From D towards DQG, one inequality at a time: triplet TiH⁺, (4e, 7o)

The bond length is set to 1.69 Å. H is the Coulomb Hamiltonian of 4 electrons in the 7 natural orbitals of a ³B₁ CASSCF/cc-pVDZ solution, with 9 inner orbitals (5 a₁, 2 b₁, 2 b₂) kept full. This finite model is defined by its integrals in double precision, and its lower bounds say nothing about the continuum.

Orbitals (C2v labels; main atomic weights; outer means beyond the valence shells):
1 (a₁): σ; H 1s 71%, Ti 3d 14%
2 (a₁), 3 (a₂): Ti 3dδ
4 (b₁), 5 (b₂): Ti 3dπ
6 (a₁): σ*; Ti 4s 37%, H 1s 26%, non-valence 16%
7 (a₁): outer H sσ

The determinant Φ with occupations |2101000⟩ and unpaired spins up lies at −848.7364 hartree. E is H's lowest triplet eigenvalue, in millihartree (mEh) from there, and −E will be called the correlation energy. Starting from the D lower bound, how much does each short violated inequality of type Q or G buy?

Energy bounds are rounded outwards (lower ones down, upper ones up). The gaps and percentages that follow come from the printed numbers.

⟨H⟩ is linear in the one- and two-electron density matrices (the moments), so its minimum under conditions that every state obeys is a lower bound, here certified in interval arithmetic. The minimizing moments are called the optimum. With annihilators a, occupations n = a†a and their total N, ⟨B†B⟩ ≥ 0 for any linear combination B of monomials aa (D), a†a† (Q) or a†a (G). With S_z = S = 1, the sum rules are ⟨X(N↑ − 3)⟩ = ⟨X(N↓ − 1)⟩ = ⟨XS₊⟩ = 0 for X = 1 or a†a.

Full CI (55 ³B₁ functions) gives a state Ψ with the leading weights |2101000⟩ 0.489, |2010100⟩ 0.489, |0101020⟩ 0.0079, |0010120⟩ 0.0079, |0101002⟩ 0.0017, |0010102⟩ 0.0017 and occupations 1.959, 0.500, 0.500, 0.500, 0.500, 0.033, 0.007. With such a weight, Φ may lie well above the Hartree–Fock determinant, which would make relative gaps look smaller. Another triplet has practically the same energy, so an optimum may resemble a mixture of states more than Ψ. Ψ proves E ≤ −34.645 and is numerically exact, so a lower bound's gap to that is its own slack. D gives E ≥ −569.9, a gap of 1545% of the correlation energy, and DQG gives E ≥ −35.197 (1.6%, in 0.4 s). Each step below finds a few monomials that expose a violation in the last optimum, imposes the condition on all their combinations (a small block of its matrix), and minimizes again. Progress is given as a share of the way from D to DQG. Moments are uncertified, and those of the D optimum include the occupations 1.817, 1.043, 0.957, 0.000, 0.000, 0.181, 0.001.

Step 1. The optimum violates Q on orbital 1 [σ]. For B = a†₁↑a†₁↓, B†B = (1−n₁↑)(1−n₁↓) = 1 − n₁↑ − n₁↓ + n₁↑n₁↓ has the mean 0.019 in Ψ, but −0.817 in that optimum. Then E ≥ −278.4, up by 291.5, and 55% of the way.

Step 2. The optimum violates Q on orbitals 1 [σ] and 6 [σ*]. For B = a†₁↑a†₆↑, B†B = (1−n₁↑)(1−n₆↑) = 1 − n₁↑ − n₆↑ + n₁↑n₆↑ has the mean 0.003 in Ψ, but −0.496 in that optimum. Then E ≥ −180.1, up by 98.3, and 73% of the way.

Step 3. The optimum violates G on orbitals 4, 5 [Ti 3dπ]. For B = a†₄↑a₅↑, B†B = (1−n₄↑)n₅↑ = n₅↑ − n₄↑n₅↑ has the mean 0.500 in Ψ, but −0.377 in that optimum. Then E ≥ −179.0, up by 1.1, and 73% of the way.

Step 4. The optimum violates Q on orbitals 1 [σ] and 6 [σ*]. Take B₁ = a†₁↑a†₁↓ and B₂ = a†₁↑a†₆↓.
rounded mean of | Ψ | after step 3
B₁†B₁ = (1−n₁↑)(1−n₁↓) = 1 − n₁↑ − n₁↓ + n₁↑n₁↓ | 0.019 | 0.000
B₂†B₂ = (1−n₁↑)(1−n₆↓) = 1 − n₁↑ − n₆↓ + n₁↑n₆↓ | 0.004 | −0.031
B₁†B₂ = −(1 − n₁↑)a†₆↓a₁↓ | −0.003 | −0.337
The last column's −0.031 for B₂ is already impossible, and the cross term makes it worse. For B = B₁ + B₂, ⟨B†B⟩ = 0.000 − 0.031 − 2×0.337 = −0.705, against 0.017 in Ψ. Then E ≥ −84.1, up by 94.9, and 91% of the way.

Step 5. The optimum violates G on orbitals 4, 5 [Ti 3dπ]. For B = a†₅↑a₄↑, B†B = n₄↑(1−n₅↑) = n₄↑ − n₄↑n₅↑ has the mean 0.500 in Ψ, but −0.267 in that optimum. Then E ≥ −83.8, up by 0.3, and 91% of the way.

Step 6. The optimum violates Q on orbitals 1 [σ] and 6 [σ*]. Take B₁ = a†₁↑a†₁↓ and B₂ = a†₁↓a†₆↑.
rounded mean of | Ψ | after step 5
B₁†B₁ = (1−n₁↑)(1−n₁↓) = 1 − n₁↑ − n₁↓ + n₁↑n₁↓ | 0.019 | 0.021
B₂†B₂ = (1−n₁↓)(1−n₆↑) = 1 − n₁↓ − n₆↑ + n₁↓n₆↑ | 0.004 | −0.031
B₁†B₂ = (1 − n₁↓)a†₆↑a₁↑ | −0.002 | 0.225
The last column's −0.031 for B₂ is already impossible, and the cross term makes it worse. For B = B₁ − B₂, ⟨B†B⟩ = 0.021 − 0.031 − 2×0.225 = −0.460, against 0.027 in Ψ. Then E ≥ −72.2, up by 11.6, and 93% of the way.

Step 7. The optimum violates G on orbitals 1 [σ] and 2 [Ti 3dδ]. For B = a†₁↑a₂↑, B†B = (1−n₁↑)n₂↑ = n₂↑ − n₁↑n₂↑ has the mean 0.010 in Ψ, but −0.257 in that optimum. Then E ≥ −72.2, with no visible gain.

Step 8. The optimum violates G on orbitals 1 [σ] and 3 [Ti 3dδ]. For B = a†₁↑a₃↑, B†B = (1−n₁↑)n₃↑ = n₃↑ − n₁↑n₃↑ has the mean 0.010 in Ψ, but −0.591 in that optimum. Then E ≥ −66.9, up by 5.3, and 94% of the way.

Step 9. The optimum violates Q on orbitals 2, 3 [Ti 3dδ]. For B = a†₂↑a†₃↑, B†B = (1−n₂↑)(1−n₃↑) = 1 − n₂↑ − n₃↑ + n₂↑n₃↑ has the rounded mean 0.000 in Ψ, but −0.116 in that optimum. Then E ≥ −66.3, up by 0.6, and 94% of the way.

Step 10. The optimum violates Q on orbitals 1 [σ], 2 [Ti 3dδ] and 5 [Ti 3dπ]. Take B₁ = a†₂↑a†₅↑ and B₂ = a†₁↑a†₅↑.
rounded mean of | Ψ | after step 9
B₁†B₁ = (1−n₂↑)(1−n₅↑) = 1 − n₂↑ − n₅↑ + n₂↑n₅↑ | 0.001 | 0.211
B₂†B₂ = (1−n₁↑)(1−n₅↑) = 1 − n₁↑ − n₅↑ + n₁↑n₅↑ | 0.010 | 0.008
B₁†B₂ = −(1 − n₅↑)a†₁↑a₂↑ | 0.000 | 0.159
In the last column the cross term's size exceeds the Cauchy–Schwarz limit √(0.211×0.008) = 0.041. For B = B₁ − B₂, ⟨B†B⟩ = 0.211 + 0.008 − 2×0.159 = −0.099, against 0.011 in Ψ. Then E ≥ −66.3, with no visible gain.

Some later steps, taken in the same way:
step | type | the block's lowest eigenvalue | E ≥ | of the way | gap over −E
15 | G | −0.15 | −63.7 | 95% | 84%
20 | Q | −0.031 | −57.3 | 96% | 65%
30 | G | −0.027 | −46.2 | 98% | 33%
40 | G | −0.0082 | −44.2 | 98% | 28%

At step 10, withdrawing the block of step 1, 2, 3, 4, 5, 6, 7, 8, 9 or 10 would cost under 0.1, 3.6, under 0.1, 56.2, under 0.1, 16.3, 4.7, 4.7, 0.6 or under 0.1 mEh. After step 40, the whole matrices still have an eigenvalue of −0.016 in Q and −0.17 in G.